A Delsarte–Yudin test of an eigenspace embedding of the Brouwer–Haemers graph as a ground state of 1/r⁶ on S¹⁹

N = 81 classical particles lie on the unit sphere in ℝ²⁰, and r is the chord between two. The energy E sums 1/r⁶ over all 3240 pairs, and E₀ is its minimum. The candidate is the vertices of the Brouwer–Haemers graph, which is distance-regular with intersection array {20, 18; 1, 6}, projected on the eigenspace −7 of its adjacency matrix and normalized.

Bounds are rounded outwards (lower ones down, upper ones up). Unlike other decimals, differences from a bound (also as percentages) use its printed value.

A vertex has 20, 60 others at graph distances 1, 2. The eigenvalue equation for the inner products t_i at distance i reads 20t₁ = −7, 1 + t₁ + 18t₂ = −7t₁, so they are −7/20, 1/10. Their squares sum to 81/20 over all vertices, which confirms the dimension 81/(81/20) = 20.

With t = x·y = 1 − r²/2, a pair has f(t) = 1/(2 − 2t)³. The zonal polynomials of S¹⁹ are P₁ = t, P₂ = (20t² − 1)/19, P₃ = (22t³ − 3t)/19, P₄ = (176t⁴ − 44t² + 1)/133, … Decimals are calculated from unrounded values, and then rounded.
t | partners n | f | P₂ | P₃ | P₄
−7/20 | 20 | 1000/19683 | 29/380 | 427/76000 | −0.013150
1/10 | 60 | 125/729 | −4/95 | −139/9500 | 19/4375
So E/N = ½ Σ n f = 111250/19683. The candidate's structure factors S_k = 1 + Σ n P_k are S₁ = 0, S₂ = 0, S₃ = 891/3800, S₄ = 9477/9500, so it's a 2-design. Any configuration's S_k are sums of squares, and for h = Σ c_k P_k,
2E/N = 81c₀ − h(1) + Σ n (f − h) + Σ_(k≥1) c_k S_k.
A bound needs h ≤ f and c₁, c₂, … ≥ 0.

Interpolating f at its own −7/20, −7/20, 1/10, 1/10 gives Newton coefficients 1000/19683, 20000/177147, 0.344974, 0.731763, and h = 0.162817 + 0.492586 P₁ + 0.74483 P₂ + 0.631977 P₃. It proves E₀/N ≥ 5.5779, and misses the candidate by (c₃S₃)/2 ≈ 0.074.

In an ideal 3-design, the 80 partners would have Σt = −1, Σt² = 61/20, Σt³ = −1. Gauss quadrature puts them at the roots of 1200t² + 380t − 41, that is at −0.4017, 0.0851, with weights 16.03, 63.97. Let h touch f nearby. The divided differences of f at −2/5, −2/5, 1/10, 1/10 are
order 0: 125/2744, 125/2744, 125/729, 125/729
order 1: 1875/19208, 0.251828, 1250/2187
order 2: 0.308424, 0.639463
order 3: 0.662078
Newton's products expand as
t + 2/5 = 2/5 + P₁
(t + 2/5)² = 21/100 + (4/5) P₁ + (19/20) P₂
(t + 2/5)²(t − 1/10) = 19/1000 + (119/550) P₁ + (133/200) P₂ + (19/22) P₃
So h = 0.161949 + 0.487604 P₁ + 0.733285 P₂ + 0.571795 P₃. The slack f − h = (625/10501974)(t + 2/5)²(t − 1/10)²(17278 − 27080t + 11125t²)/(1 − t)³ is nonnegative on [−1, 1). Hence E₀/N ≥ (81c₀ − h(1))/2 ≈ (81 × 0.161949 − 488750/250047)/2, and
5.5816 ≤ E₀/N ≤ 5.6521.

These bounds differ by 0.0705, which is 4.1% of the 1.73 saved over random positions. Of the slack, 4.9% comes from t = −7/20 and 95.1% from S₃. The candidate is not a ground state: numerical descent reaches a verified E/N ≤ 5.6376, which is below the candidate's E/N by 0.0145, or 21% of the gap. So 5.5816 ≤ E₀/N ≤ 5.6376.

Lower degrees give 4.81 (degree 1, contacts at −0.013) and 5.23 (degree 2, contacts at −1, 0.026).